A rational local energy for a quadratic-plus-sextic potential in four dimensions

(a) A particle in four dimensions has H = −∇² + V with V = r⁶/4 − r²/2 (ħ²/2m = 1). E₀ is its lowest energy with angular momentum ℓ = 1. Bound E₀ by Barta's inequality, with a polynomial factor in the positive function, and by a trial state.
(b) As in (a), with V = 9r⁶ − r²/2.

Bounds are rounded outwards (lower ones down, upper ones up). Gaps and percentages come from the rounded numbers as printed.

(a) Writing ψ = rYf(r), with Y a spherical harmonic, makes f a radial function in 6 dimensions, with ∇²f = f″ + 5f′/r and weight r⁵.

If f > 0 and U = Hf/f, the energy of any gf is ∫f²(g′² + Ug²) with the same weight, so E₀ ≥ inf U.

Take f = φ = e^(−3r²/4). Then
  f′/φ = −3r/2
  ∇²f/φ = 9r²/4 − 9
  U = r⁶/4 − 11r²/4 + 9
  U − 27/5 = r⁶/4 − 11r²/4 + 18/5 = (1/4)r²(r² − 2)² + (r² − 15/8)² + 27/320 ≥ 0
so E₀ ≥ 27/5 = 5.4.

Take f = (1 + r²/2)φ with φ = e^(−r²). Then
  f′/φ = −r³ − r
  ∇²f/φ = 2r⁴ − 6r² − 6
  U = (r⁸/8 + r⁶/4 − 9r⁴/4 + 11r²/2 + 6)/(1 + r²/2)
  (r² + 2)(U − 47/8) = r⁸/4 + r⁶/2 − 9r⁴/2 + 41r²/8 + 1/4 = r²(r² − 15/8)²(r²/4 + 23/16) + 3r⁴/256 + 73r²/1024 + 1/4 ≥ 0
so E₀ ≥ 47/8 > 5.87.

Take f = (1 + 2r²/3 + r⁴/2)φ with φ = e^(−35r²/24). Then
  f′/φ = −35r⁵/24 + r³/18 − 19r/12
  ∇²f/φ = 1225r⁶/288 − 3185r⁴/216 + 81r²/16 − 19/2
  U = (r¹⁰/8 + r⁸/6 − 1225r⁶/288 + 3113r⁴/216 − 89r²/16 + 19/2)/(1 + 2r²/3 + r⁴/2)
  (3r⁴ + 4r² + 6)(U − 98/15) = 3r¹⁰/4 + r⁸ − 1225r⁶/48 + 12037r⁴/180 − 7141r²/120 + 89/5 = (r² − 12/5)²[(r² − 2/3)²(3r²/4 + 23/5) + (r² − 1)² + 47r²/1200 + 11/240] + 611r⁴/18000 + 137r²/5000 ≥ 0
so E₀ ≥ 98/15 > 6.53.

Upper bound. The mean energy of any trial state is at least E₀. The state f = e^(−ar²/2) has ⟨rⁿ⁺²⟩/⟨rⁿ⟩ = (n + 6)/(2a), and kinetic energy 3a. So ⟨H⟩ = 3a + 15/a³ − 3/(2a), which has a minimum near a = 1.91, and a = 2 gives E₀ ≤ 6 + 15/8 − 3/4 = 57/8 < 7.13.

A more flexible state does better. Take f = (1 + r²)φ with φ = e^(−5r²/4), so that f′/φ = −5r³/2 − r/2. Averaging over the normalized φ², ⟨rⁿ⁺²⟩/⟨rⁿ⟩ = (n + 6)/5, so ⟨r²⟩ = 6/5, ⟨r⁴⟩ = 48/25, ⟨r⁶⟩ = 96/25, ⟨r⁸⟩ = 1152/125 and ⟨r¹⁰⟩ = 16128/625. Then
  norm = ⟨r⁴ + 2r² + 1⟩ = 48/25 + 12/5 + 1 = 133/25
  kinetic = ⟨25r⁶/4 + 5r⁴/2 + r²/4⟩ = 24 + 24/5 + 3/10 = 291/10
  potential = ⟨r¹⁰/4 + r⁸/2 − r⁶/4 − r⁴ − r²/2⟩ = 4032/625 + 576/125 − 24/25 − 48/25 − 3/5 = 4737/625
and E₀ ≤ (291/10 + 4737/625)/(133/25) = 45849/6650 < 6.90.

So 6.53 ≤ E₀ ≤ 6.90, a gap of 5.2% of the height above the bottom of the well (7.10). Numerically (uncertified) E₀ ≈ 6.831. On the same scale the lower bounds 5.40, 5.87 and 6.53 miss it by 20%, 14% and 4.2%, and the upper bounds 7.13 and 6.90 by 4.2% and 0.97%.

(b) Take f = φ = e^(−2r²). Then
  f′/φ = −4r
  ∇²f/φ = 16r² − 24
  U = 9r⁶ − 33r²/2 + 24
  U − 123/8 = 9r⁶ − 33r²/2 + 69/8 = (r² − 3/4)²(9r² + 69/16) + (147/16)(r² − 23/28)² ≥ 0
so E₀ ≥ 123/8 > 15.37.

Take f = (1 + r²)φ with φ = e^(−5r²/2). Then
  f′/φ = −5r³ − 3r
  ∇²f/φ = 25r⁴ − 25r² − 18
  U = (9r⁸ + 9r⁶ − 51r⁴/2 + 49r²/2 + 18)/(1 + r²)
  (r² + 1)(U − 131/8) = 9r⁸ + 9r⁶ − 51r⁴/2 + 65r²/8 + 13/8 = (r² − 3/4)²(9r⁴ + 45r²/2 + 35/16) + (r² − 5/8)² + 1/256 ≥ 0
so E₀ ≥ 131/8 > 16.37.

Take f = (1 + 3r²/2 + 11r⁴/4)φ with φ = e^(−29r²/8). Then
  f′/φ = −319r⁵/16 + r³/8 − 17r/4
  ∇²f/φ = 9251r⁶/64 − 6409r⁴/32 + 509r²/16 − 51/2
  U = (99r¹⁰/4 + 27r⁸/2 − 8763r⁶/64 + 6385r⁴/32 − 517r²/16 + 51/2)/(1 + 3r²/2 + 11r⁴/4)
  (11r⁴ + 6r² + 4)(U − 53/3) = 99r¹⁰ + 54r⁸ − 8763r⁶/16 + 14491r⁴/24 − 941r²/4 + 94/3 = (r² − 1/3)²[99r²(r² − 1)² + 318(r² − 11/12)² + 85r²/16 + 29/8] + (1/2)(r² − 217/144)² + 4367/41472 ≥ 0
so E₀ ≥ 53/3 > 17.66.

Upper bound. The state f = e^(−ar²/2) has ⟨rⁿ⁺²⟩/⟨rⁿ⟩ = (n + 6)/(2a), and kinetic energy 3a. So ⟨H⟩ = 3a + 540/a³ − 3/(2a), which has a minimum near a = 4.79, and a = 5 gives E₀ ≤ 15 + 108/25 − 3/10 = 951/50 = 19.02.

A more flexible state does better. Take f = (1 + 10r²/3)φ with φ = e^(−10r²/3), so that f′/φ = −200r³/9. Averaging over the normalized φ², ⟨rⁿ⁺²⟩/⟨rⁿ⟩ = 3(n + 6)/40, so ⟨r²⟩ = 9/20, ⟨r⁴⟩ = 27/100, ⟨r⁶⟩ = 81/400, ⟨r⁸⟩ = 729/4000 and ⟨r¹⁰⟩ = 15309/80000. Then
  norm = ⟨100r⁴/9 + 20r²/3 + 1⟩ = 3 + 3 + 1 = 7
  kinetic = ⟨40000r⁶/81⟩ = 100
  potential = ⟨100r¹⁰ + 60r⁸ + 31r⁶/9 − 10r⁴/3 − r²/2⟩ = 15309/800 + 2187/200 + 279/400 − 9/10 − 9/40 = 4743/160
and E₀ ≤ (100 + 4743/160)/7 = 20743/1120 < 18.53.

So 17.66 ≤ E₀ ≤ 18.53, a gap of 4.7% of the height above the bottom of the well (18.5). Numerically (uncertified) E₀ ≈ 18.415. On the same scale the lower bounds 15.37, 16.37 and 17.66 miss it by 16%, 11% and 4.1%, and the upper bounds 19.02 and 18.53 by 3.3% and 0.62%.